A particle in a polyiamond of 17 triangles

·· ·· ▲A ▼B ▲C ▼D ▲E
▼F ▲G ▼H ▲I ▼J ▲K ··
▲L ▼M ▲N ▼O ▲P ▼Q ··

These equilateral triangles of side 1 are joined along their common edges. Bound the lowest eigenvalue λ₁ of the continuum −∇² with hard walls. Then enclose the next levels.

Bounds are rounded outwards (lower ones down, upper ones up), and the tabulated levels μ are rounded down. Gaps and ratios come from the printed bounds.

The area is 17√3/4, so Faber–Krahn gives λ₁ ≥ 2.468. Along the three lattice directions, chord lengths ℓ are at most (3, 3, 3) in A, B, C, H, I, J and O; (3, 3, 2) in G, K, M, N, P and Q; (3, 3, 1) in D and L. Each chord costs at least π²/ℓ², |∇ψ|² is 2/3 of the three squared derivatives' sum, and no triangle, listed or not, has a smaller Σ1/ℓ² than the first, so λ₁ ≥ (2π²/3)(1/9 + 1/9 + 1/9) ≥ 2.193.

Crouzeix–Raviart functions are linear on each triangle and match only at edge midpoints. Their lowest level μ obeys μu = 16u − 4s, where s sums u over the other edges of an edge's two triangles. By Collatz–Wielandt, the largest s/u for any positive u on the 19 inner edges bounds μ from below:

edge | u | s | s/u ≤
AB | 21 | 42 + 28 = 70 | 3.334
AH | 42 | 21 + 53 + 66 = 140 | 3.334
BC | 28 | 21 + 25 + 47 = 93 | 3.322
CD | 25 | 28 + 47 + 8 = 83 | 3.320
CJ | 47 | 28 + 25 + 64 + 39 = 156 | 3.320
DE | 8 | 25 | 3.125
FG | 28 | 53 + 40 = 93 | 3.322
GH | 53 | 42 + 28 + 40 + 66 = 176 | 3.321
GM | 40 | 28 + 53 + 21 + 30 = 132 | 3.300
HI | 66 | 42 + 53 + 64 + 61 = 220 | 3.334
IJ | 64 | 47 + 66 + 61 + 39 = 213 | 3.329
IO | 61 | 66 + 64 + 38 + 35 = 203 | 3.328
JK | 39 | 47 + 64 + 17 = 128 | 3.283
KQ | 17 | 39 + 16 = 55 | 3.236
LM | 21 | 40 + 30 = 70 | 3.334
MN | 30 | 40 + 21 + 38 = 99 | 3.300
NO | 38 | 61 + 30 + 35 = 126 | 3.316
OP | 35 | 61 + 38 + 16 = 115 | 3.286
PQ | 16 | 17 + 35 = 52 | 3.250

So μ ≥ 16 − 4×10/3 = 8/3, from AB, AH, HI and LM. Liu's bound 1/λ₁ ≤ 1/μ + (0.1893h)² allows for what such functions miss on triangles of side h. With h = 1 it gives λ₁ ≥ 2.434. From above, take a continuous piecewise linear ψ with these values on the lattice with h = 1/2, where dots lie on the wall:

             ·   ·   ·   ·   ·
           ·   7   8   4   1   ·
 ·   ·   ·  11  16  12   ·   ·   ·
   ·   4  12  19  19  11   ·
     ·   9  16  18  15   7   ·
   ·   4   8  11  10   7   ·
 ·   ·   ·   ·   ·   ·   ·

With Σψ² = 2939 and Σψψ′ = 7128 over neighbouring pairs, λ₁ ≤ 32(8817 − 7128)/(8817 + 7128) ≤ 3.390. On finer meshes, the same two methods give:

h | edges | μ | lower | upper | gap/upper | time
1/2 | 89 | 2.982 | 2.904 | 3.381 | 14% | 10 ms
1/4 | 382 | 3.0731 | 3.052 | 3.203 | 4.7% | 20 ms
1/8 | 1580 | 3.1055 | 3.100 | 3.151 | 1.6% | 40 ms
1/16 | 6424 | 3.117 | 3.115 | 3.134 | 0.61% | 0.6 s (also bounding λ₂ to λ₉)

The finest mesh also proves λ₂ ≥ ρ = 6.9. For a normalized trial state u of energy Λ < ρ and a field σ with div σ = −Λu, let η² = ∫|σ − ∇u|². Lehmann–Goerisch gives 1/λ₁ ≤ 1/Λ + ρη²/(Λ²(ρ − Λ)).

degree | triangles | η² | lower | upper Λ | gap/upper | time
2 | 68 | 0.028 | 3.094 | 3.1453 | 1.6% | 20 ms
4 | 68 | 0.0062 | 3.117 | 3.129 | 0.38% | 20 ms
2 | 136, graded | 0.0052 | 3.1199 | 3.1294 | 0.30% | 30 ms
4 | 204, graded | 3.10×10⁻⁵ | 3.124540 | 3.12459762 | 0.0018% | 40 ms

With λ₆ ≥ 15.6 and five trial states of degree 4, the matrix form of the same bound gives:

level | Liu, h = 1/16 | lower | upper | upper over λ₁'s
2 | 6.905 | 6.93655 | 6.93690 | 2.22
3 | 8.056 | 8.07559 | 8.07569 | 2.58
4 | 12.15 | 12.2285 | 12.2310 | 3.91
5 | 13.64 | 13.6964 | 13.6974 | 4.38